Stark shift of 3-methylfuran-2,5-dione at 15 kV/cm

Treat 3-methylfuran-2,5-dione (SMILES CC1=CC(=O)OC1=O) as a rigid rotor with principal axes a, b and c, ignoring nuclear spin. Its calculated dipole (B3LYP/def2-SVPD) is 2.67 D along the a axis and 4.06 D along the b axis. With no angular momentum about the field, a state is a function of the field's direction n = (x, y, z) in the frame (a, b, c). In GHz, with its rounded rotational constants, a coupling of 0.5034 per D·kV/cm and L = −i n×∇ on the unit sphere,

H = 3.91 L_x² + 1.88 L_y² + 1.28 L_z² − 20.2x − 30.7y.

Bound its lowest eigenvalue E, and how well 15 kV/cm orients the dipole. All claims are about this model, not about experiment.

Bounds, including derived ones and any figure marked "at least", are rounded outwards (lower ones down, upper ones up), and the field term's minimum is rounded down. Gaps and percentages come from the printed bounds.

The field term alone gives E ≥ −36.7496. To use the kinetic energy, take Barta's bound E ≥ min Hψ/ψ with ψ = exp(k·n). The linear part of this local energy is (3.16k_x − 20.2)x + (5.19k_y − 30.7)y, when k_z = 0, and the rest is −3.91(n×k)_x² − 1.88(n×k)_y² − 1.28(n×k)_z². Cancelling the linear part, with k ≈ (6.39, 5.92, 0), proves E ≥ −214, worse than before. The better choice k = (1.4, 1.8, 0) has

Hψ/ψ ≈ −15.776x − 21.358y − 4.147x² + 6.451xy − 2.509y² − 16.353z².

Add 16.36(x² + y² + z² − 1), which is zero, and complete the squares:

12.21(x + 0.2641y − 0.6459)² + 13(y − 0.6612)² + 0.0068z² − 27.138.

Done in exact fractions, this gives E ≥ −27.14.

From above, k = (1.8, 2.3, 0) has |⟨n⟩| = coth 2|k| − 1/(2|k|) = 0.828820, with |k| = 2.92062, and energy (0.828820/2.92062)(1.58·1.8² + 2.595·2.3² − 20.2·1.8 − 30.7·2.3). Hence E ≤ −25.00.

For a convergent ladder, keep the spherical harmonics up to J, and within the rest replace the field term by its minimum, about −36.7496. That lowers H and leaves only shell J + 1 coupled; higher shells lie above 1.28(J + 2)(J + 3) − 36.7496. At J = 0 the coupled levels solve E = −20.2²/[3(−33.59 − E)] − 30.7²/[3(−31.56 − E)], the rest of shell 1 lies at −30.96, and the bound is the least of all these.

J | lower | Ritz (upper) | gap/|E| | time
0 | −43 | 0 | 171% | 4 ms
1 | −37 | −19 | 72% | 5 ms
2 | −29.4 | −23.9 | 22% | 5 ms
3 | −25.54 | −25.00 | 2.1% | 4 ms
4 | −25.190 | −25.159 | 0.12% | 4 ms
5 | −25.1745 | −25.1731 | 0.0056% | 8 ms
6 | −25.173970 | −25.173929 | 0.00016% | 9 ms
7 | −25.173957 | −25.173955 | 7.9×10⁻⁶% | 10 ms

So the exponentials miss E by 7.8% from below and 0.69% from above, and the ladder passes them at J = 3 and J = 4. Second-order perturbation theory, −(20.2²/3.16 + 30.7²/5.19)/3 = −103.6, is too low by at least 78. Harmonic libration about the field, with quanta 9.699 and 15.57, gives half their sum less 36.7496, or −24.12, too high by at least 1.0. Taken alone, the dipole along a gives [−13.034, −13.033] and the dipole along b gives [−19.609, −19.608]; their sum is too low by at least 7.4.

E is concave in the field, and its slope against the relative field is −√(20.2² + 30.7²)⟨cos⟩, for the angle between dipole and field. At 14.85 and 15.15 kV/cm it is at least −24.87014 and −25.47811, against at most −25.17395 midway. So (−24.87014 + 25.17395)/0.01 ≤ √(20.2² + 30.7²)⟨cos⟩ ≤ (−25.17395 + 25.47811)/0.01, and for 3-methylfuran-2,5-dione ⟨cos⟩ lies in [0.82670, 0.82766]. The last Ritz state has ⟨n⟩ = (0.502, 0.66, 0), uncertified, for a dipole along (0.55, 0.835, 0). The next eigenvalue of this H, 3.16 above E without a field, lies in [−14.96805, −14.96802] by the last row's matrices, which is 10.2059 to 10.2060 above it.

Gaps and ratios use the printed bounds unless stated. Intermediate decimals and uncertified values are each rounded from full precision. The comparisons with E use the table's best bounds, which are tighter than the worked exponentials'.